Sturmian bounds for H₇⁶⁺ as a pentagonal bipyramid

Nuclei 1–5 (charge 1) are at height z = 0, 2.55 from the z axis, at azimuths 0°, 72°, …, 288°; nucleus 6 (charge 1) is at (0,0,3); nucleus 7 (charge 1) is at (0,0,−3). They are held fixed. An electron in ℝ³, at distances r₁, …, r₇ from them, has H = −½Δ − 1/r₁ − … − 1/r₇ in atomic units. We enclose its ground energy E.

Bounds are rounded outwards (lower ones down, upper ones up), and the ratios Mv/v up for E's lower bound and down for its upper one. Gaps and percentages of −E come from the printed bounds.

The point group D₅h makes the sites within {1–5} and {6,7} equivalent. The table gives the distances Rᵢⱼ, the potential of the other charges Zⱼ, and ⟨H⟩ (rounded up) in each nucleus's own 1s orbital. Distances, overlaps and matrices are shown rounded, but used unrounded.
site | to 1 | to 2 | to 3 | to 4 | to 5 | to 6 | to 7 | Σ Zⱼ/Rᵢⱼ | 1s energy
1 | 0 | 2.998 | 4.85 | 4.85 | 2.998 | 3.94 | 3.94 | 1.59 | −2.07
6 | 3.94 | 3.94 | 3.94 | 3.94 | 3.94 | 0 | 6 | 1.44 | −1.93
Site 1 gives E ≤ −2.07, and merging all 7 units of charge gives E ≥ −24.5.

In the inner product of −½Δ + k²/2, k/rᵢ = Σₙ Pᵢₙ/n, where Pᵢₙ projects on the n² Sturmians of shell n about site i (hydrogen orbitals, all with exponent k). So H ≥ −k²/2 exactly when K = Σ ZᵢPᵢₙ/n is at most k (Birman–Schwinger). Past shell N, replacing 1/n by 1/(N+1) raises K and gives a lower bound on E, while replacing it by 0 gives an upper bound. As Σₙ Pᵢₙ = 1, either leaves a finite matrix.

For N = 1, K ≤ 3.5 + ½Σ ZᵢPᵢ₁, and that sum's nonzero eigenvalues are those of Mᵢⱼ = S(Rᵢⱼ)Zⱼ, with the overlap S(R) = (1+kR)e^(−kR). For a positive v, the top one lies between the least and greatest (Mv)ᵢ/vᵢ (Collatz–Wielandt). At k = 4.1, S(2.998) = 6.1×10⁻⁵ and the rest are under 0.0005. With v = 1 the greatest ratio is 1.001. So K ≤ 3.5 + 1.001/2 ≤ 4.1, and E ≥ −8.405.
For the upper bound, K ≥ Σ ZᵢPᵢ₁. At k = 1.27, S(2.998) = 0.107, S(3.94) = 0.040, S(4.85) = 0.015 and S(6) = 0.0042. Here are M, with its columns summed over equivalent sites, and a v:
M | 1–5 | 6,7 | v | Mv/v
1 | 1.244 | 0.081 | 2 | 1.284
6 | 0.202 | 1.004 | 1 | 1.408
So K reaches 1.284 ≥ 1.27, and E ≤ −0.80645.

For N = 2, K ≤ 7/3 + Σ Zᵢ(2Pᵢ₁/3 + Pᵢ₂/6). The ground state is positive, hence symmetric, which leaves 6 functions: the 1s, the 2s and the 2p that points away from the centroid, each summed over equivalent sites and divided by the root of their number. With w = kR, overlaps along a bond are e^(−w) times −2w²/3 (1s, 2s), 1+w−2w²/3+w³/3 (2s, 2s), 2w(1+w)/3 (1s, facing 2p), w(1+w−w²)/3 (2s, facing 2p), 1+w−w³/3 (parallel 2pσ) and 1+w+w²/3 (2pπ). At k = 3.05, let G be the Gram matrix, and d be 3.05 − 7/3 divided by 2Zᵢ/3 or Zᵢ/6. Then G ≤ diag(d) proves K ≤ k.
G | 1s on 1–5 | 2s on 1–5 | 2p on 1–5 | 1s on 6,7 | 2s on 6,7 | 2p on 6,7 | d
1s on 1–5 | 1.002 | −0.012 | −0.008 | 0.0003 | −0.002 | −0.002 | 1.075
2s on 1–5 | −0.012 | 1.045 | 0.029 | −0.002 | 0.010 | 0.008 | 4.3
2p on 1–5 | −0.008 | 0.029 | 1.024 | −0.001 | 0.007 | 0.006 | 4.3
1s on 6,7 | 0.0003 | −0.002 | −0.001 | 1.000 | −3×10⁻⁶ | −3×10⁻⁶ | 1.075
2s on 6,7 | −0.002 | 0.010 | 0.007 | −3×10⁻⁶ | 1.000 | 2×10⁻⁵ | 4.3
2p on 6,7 | −0.002 | 0.008 | 0.006 | −3×10⁻⁶ | 2×10⁻⁵ | 1.000 | 4.3
diag(d) − G has the positive pivots 0.0728, 3.25, 3.27, 0.0750, 3.30 and 3.30, so E ≥ −4.65125.

More shells, with k tuned, give these bounds in interval arithmetic. Only functions invariant under D₅h are needed, as the ground state is positive.
N | functions | tail 7/(N+1) | lower | upper | gap/(−E) | time
1 | 2 | 7/2 | −8.01 | −0.82 | 304% | 30 ms
2 | 6 | 7/3 | −4.51 | −1.17 | 141% | 30 ms
3 | 13 | 7/4 | −3.16 | −1.61 | 66% | 20 ms
4 | 23 | 7/5 | −2.60 | −2.00 | 25% | 20 ms
6 | 56 | 1 | −2.401 | −2.320 | 3.4% | 30 ms
8 | 112 | 7/9 | −2.379 | −2.349 | 1.3% | 40 ms
12 | 312 | 7/13 | −2.3705 | −2.3627 | 0.33% | 0.2 s
16 | 668 | 7/17 | −2.3688 | −2.3652 | 0.15% | 0.9 s
20 | 1225 | 1/3 | −2.3682 | −2.3662 | 0.085% | 2.8 s
From N = 12 to 20 the gap falls like N^−2.7. The upper bound passes site 1's −2.07 by N = 6. An uncertified Ritz calculation in 337 Gaussians gives −2.3674.

A cut only misprices the weight beyond it. Here, uncertified, are the N = 20 trial state's weights ⟨Pᵢₙ⟩ in percent, the Gaussians' ⟨1/rᵢ⟩ = −∂E/∂Zᵢ, and the same derivative of the N = 2 lower bound.
site | n=1 | 2 | 3 | 4 | 5 | 6 | 7 | n>7 | ⟨1/rᵢ⟩ | at N=2
1 | 8.2 | 12.6 | 20.0 | 24.7 | 18.6 | 8.3 | 3.2 | 4.4 | 0.414 | 1.39
6 | 2.1 | 5.1 | 14.3 | 28.1 | 30.1 | 13.6 | 1.9 | 4.8 | 0.315 | 1.01
So ⟨−½Δ⟩ ≈ −2.367 + 5×0.414 + 2×0.315 ≈ 0.33. Cutting only some sites from 16 shells to 2 drops the lower bound from −2.369 to −3.755 for {1–5} (59% of −E) and −2.708 for {6,7} (14%).

Taking one nucleus away, with the others fixed, releases its repulsion less the rise in E:
removed | N | new E | repulsion lost | net energy released
1 | 12 | [−2.0639, −2.0558] | [1.5874, 1.5875] | [1.275, 1.286]
6 | 16 | [−2.0851, −2.0816] | [1.4365, 1.4366] | [1.1499, 1.1555]
Losing nucleus 1 provably releases most among these.